A particle in a wavy disc with the harmonics 1, 2 and 6

A hard wall follows (0.8ρ cos t, ρ sin t), with ρ = 1 + 0.15 cos t − 0.1 cos 2t + 0.02 cos 6t. Bound the lowest eigenvalue λ of the continuum −∇² inside.

Bounds, including those on the sums u and v, are rounded outwards (lower ones down, upper ones up). Percentages come from the printed bounds.

The area is 0.81316π, so Faber–Krahn gives λ ≥ 7.111. In polar coordinates, these two sums solve −∇²ψ = k²ψ exactly, for k = 2.75 and 2.82:

u = J₀(2.75r) + 0.4 J₁(2.75r) cos θ − 0.6 J₂(2.75r) cos 2θ + 0.11 J₄(2.75r) cos 4θ + 0.12 J₅(2.75r) cos 5θ + 4.2 J₆(2.75r) cos 6θ
v = J₀(2.82r) + 0.44 J₁(2.82r) cos θ − 0.6 J₂(2.82r) cos 2θ + 0.02 J₃(2.82r) cos 3θ + 0.08 J₄(2.82r) cos 4θ + 0.17 J₅(2.82r) cos 5θ + 3.3 J₆(2.82r) cos 6θ

Along the part of the wall that symmetry doesn't repeat, with each term rounded to three decimals and left out if that gives zero:

t | r, θ | u on the wall | v on the wall
0° | 0.856, 0.0° | 0.027 + 0.212 − 0.254 + 0.007 + 0.002 + 0.013 = 0.007 | −0.005 + 0.228 − 0.260 + 0.004 + 0.005 + 0.003 + 0.011 = −0.014
15° | 0.862, 18.5° | 0.017 + 0.200 − 0.204 + 0.002 − 0.005 = 0.010 | −0.014 + 0.214 − 0.209 + 0.002 + 0.001 − 0.004 = −0.010
30° | 0.906, 35.8° | −0.044 + 0.162 − 0.084 − 0.006 − 0.002 − 0.014 = 0.012 | −0.075 + 0.172 − 0.086 − 0.001 − 0.005 − 0.004 − 0.013 = −0.012
45° | 1.002, 51.3° | −0.166 + 0.106 + 0.062 − 0.010 − 0.001 + 0.019 = 0.010 | −0.195 + 0.110 + 0.063 − 0.005 − 0.008 − 0.001 + 0.017 = −0.019
60° | 1.092, 65.2° | −0.261 + 0.057 + 0.189 − 0.002 + 0.004 + 0.041 = 0.028 | −0.286 + 0.057 + 0.189 − 0.006 − 0.002 + 0.007 + 0.037 = −0.004
75° | 1.112, 77.9° | −0.279 + 0.027 + 0.266 + 0.010 + 0.005 − 0.016 = 0.013 | −0.302 + 0.026 + 0.266 − 0.004 + 0.008 + 0.008 − 0.014 = −0.012
90° | 1.080, 90.0° | −0.250 + 0.291 + 0.014 − 0.045 = 0.010 | −0.275 + 0.292 + 0.011 − 0.041 = −0.013
105° | 1.035, 102.1° | −0.204 − 0.033 + 0.263 + 0.008 − 0.004 − 0.011 = 0.019 | −0.231 − 0.034 + 0.265 + 0.003 + 0.006 − 0.006 − 0.010 = −0.007
120° | 0.949, 114.8° | −0.102 − 0.078 + 0.179 − 0.001 − 0.002 + 0.019 = 0.015 | −0.132 − 0.083 + 0.182 + 0.005 − 0.001 − 0.004 + 0.017 = −0.016
135° | 0.809, 128.7° | 0.096 − 0.138 + 0.053 − 0.005 + 0.006 = 0.012 | 0.065 − 0.149 + 0.054 + 0.003 − 0.004 + 0.001 + 0.005 = −0.025
150° | 0.684, 144.2° | 0.294 − 0.189 − 0.061 − 0.002 + 0.001 − 0.003 = 0.040 | 0.266 − 0.207 − 0.064 + 0.001 − 0.002 + 0.001 − 0.003 = −0.008
165° | 0.626, 161.5° | 0.385 − 0.220 − 0.138 + 0.001 − 0.001 = 0.027 | 0.360 − 0.242 − 0.143 − 0.001 − 0.001 = −0.027
180° | 0.616, 180.0° | 0.401 − 0.231 − 0.168 + 0.002 + 0.002 = 0.006 | 0.377 − 0.255 − 0.175 − 0.002 + 0.002 − 0.001 + 0.002 = −0.052

A fine grid with a bound on the second derivative proves u ≥ 0.0055 and v ≤ −0.0036 on the whole wall. As v(0) = 1, a nodal domain of v lies inside, so λ ≤ 2.82² = 7.9524. If u were negative somewhere inside, that nodal domain would have the level 2.75², and so by Faber–Krahn an area of at least 0.7647π. For r ≤ 0.25, |Jₘ(x)| ≤ (x/2)ᵐ/m! gives u ≥ J₀(0.6875) − 0.174 > 0. The remaining area 0.75066π is too small. So u is positive, and by Barta λ ≥ 2.75² = 7.5625. Linear programs for the coefficients, which must leave a margin for the gaps in the grid, give:

highest order | lower | upper | gap/upper | time
0 | 4.6 | 15.3 | 70% | 0.2 s
1 | 4.9 | 10.5 | 53% | 0.4 s
2 | 7.44 | 8.06 | 7.7% | 0.3 s
4 | 7.45 | 8.05 | 7.5% | 0.5 s
7 | 7.64 | 7.88 | 3.0% | 0.7 s
11 | 7.739 | 7.783 | 0.57% | 0.8 s
17 | 7.754 | 7.767 | 0.17% | 1.0 s

The best lower bound, 7.754, beats Faber–Krahn by 9.0%.